Building the Kantorovich potential of three electrons on 10 sites of a simple cubic lattice

A finite lattice model has three electrons, at most one per site. The sites are A (1,1,0), B (2,1,0), C (0,0,1), D (1,0,1), E (2,0,1), F (1,1,1), G (2,1,1), H (2,2,1), J (1,1,2), K (2,1,2). The screened pair energy 100 exp(−r/2)/r is rounded to w = 61, 35, 24, 18, 15, 12, 9 at squared distances r² = 1, 2, 3, 4, 5, 6, 8. The mean occupations are ρ = A 0.2, B 0.2, C 0.2, D 0.2, E 0.2, F 0.8, G 0.6, H 0.2, J 0.2, K 0.2. A plan is a mixture of configurations (lists of occupied sites) with these means, and V is the least mean repulsion of any plan. No quantum state with these occupations has less.

The pair energies are
   B  C  D  E  F  G  H  J  K
A 61 24 35 24 61 35 24 18 15
B    12 24 35 35 61 35 15 18
C       61 18 35 15  9 24 12
D          61 61 35 15 35 24
E             35 61 18 24 35
F                61 35 61 35
G                   61 35 61
H                      24 35
J                         61

Given any potential u on the sites, call a configuration's repulsion minus its sum of u its net energy. If c is the lowest of the 120 net energies, averaging gives V ≥ c + Σ u_i ρ_i. Start from the potential of ρ less the one unit of charge nearest the site (its own first), rounded: u = A 61, B 56, C 36, D 72, E 59, F 96, G 97, H 53, J 61, K 56. The lowest is AGJ, with c = 88 − 61 − 97 − 61 = −131, so V ≥ −131 + 225.8 = 94.8.

If every lowest configuration has at most k electrons in a set S, but ρ(S) > k, raising u on S by δ gains δ(ρ(S) − k), until a fuller configuration ties. Each step scans many sets for an S with a large gain. It lists the configurations that are lowest, then one that ties with them soonest and its present net energy. A site written twice counts double, and is raised by 2δ.
1. S = F has ρ = 0.8 but gets none from AGJ. BFK has 1 there, at 88 − 56 − 96 − 56 = −120, so δ = 11. Now u = (61, 56, 36, 72, 59, 107, 97, 53, 61, 56), c = −131, V ≥ 103.6.
2. S = D has ρ = 0.2 but gets none from AGJ, BFK, EFH. ADG has 1 there, at 105 − 61 − 72 − 97 = −125, so δ = 6. Now u = (61, 56, 36, 78, 59, 107, 97, 53, 61, 56), c = −131, V ≥ 104.8.
3. S = FG has ρ = 1.4 but gets 1 from ADG, AGJ, BFK, DGJ, EFH. CFG has 2 there, at 111 − 36 − 107 − 97 = −129, so δ = 2. Now u = (61, 56, 36, 78, 59, 109, 99, 53, 61, 56), c = −133, V ≥ 105.6.
4. S = ADFFJ has ρ = 2.2 but gets 2 from ADG, AGJ, BFK, CFG, DGJ, EFH. DFG has 3 there, at 157 − 78 − 109 − 99 = −129, so δ = 4. Now u = (65, 56, 36, 82, 59, 117, 99, 53, 65, 56), c = −141, V ≥ 106.4.

The lowest configurations can now be mixed into ρ, and such a plan attains the bound:
probability | configuration | repulsion | sum of u
0.2 | AGJ | 35 + 18 + 35 = 88 | 229
0.2 | BFK | 35 + 18 + 35 = 88 | 229
0.2 | CFG | 35 + 15 + 61 = 111 | 252
0.2 | DFG | 61 + 35 + 61 = 157 | 298
0.2 | EFH | 35 + 18 + 35 = 88 | 229
Hence V = 0.2·88 + 0.2·88 + 0.2·111 + 0.2·157 + 0.2·88 = 106.4, which is 55.68 below the mean field, Σ_{i<j} w_ij ρ_i ρ_j = 162.08. Relative to that 55.68, the gap was 21% initially, 5.0% after step 1, 2.9% after step 2 and 1.4% after step 3.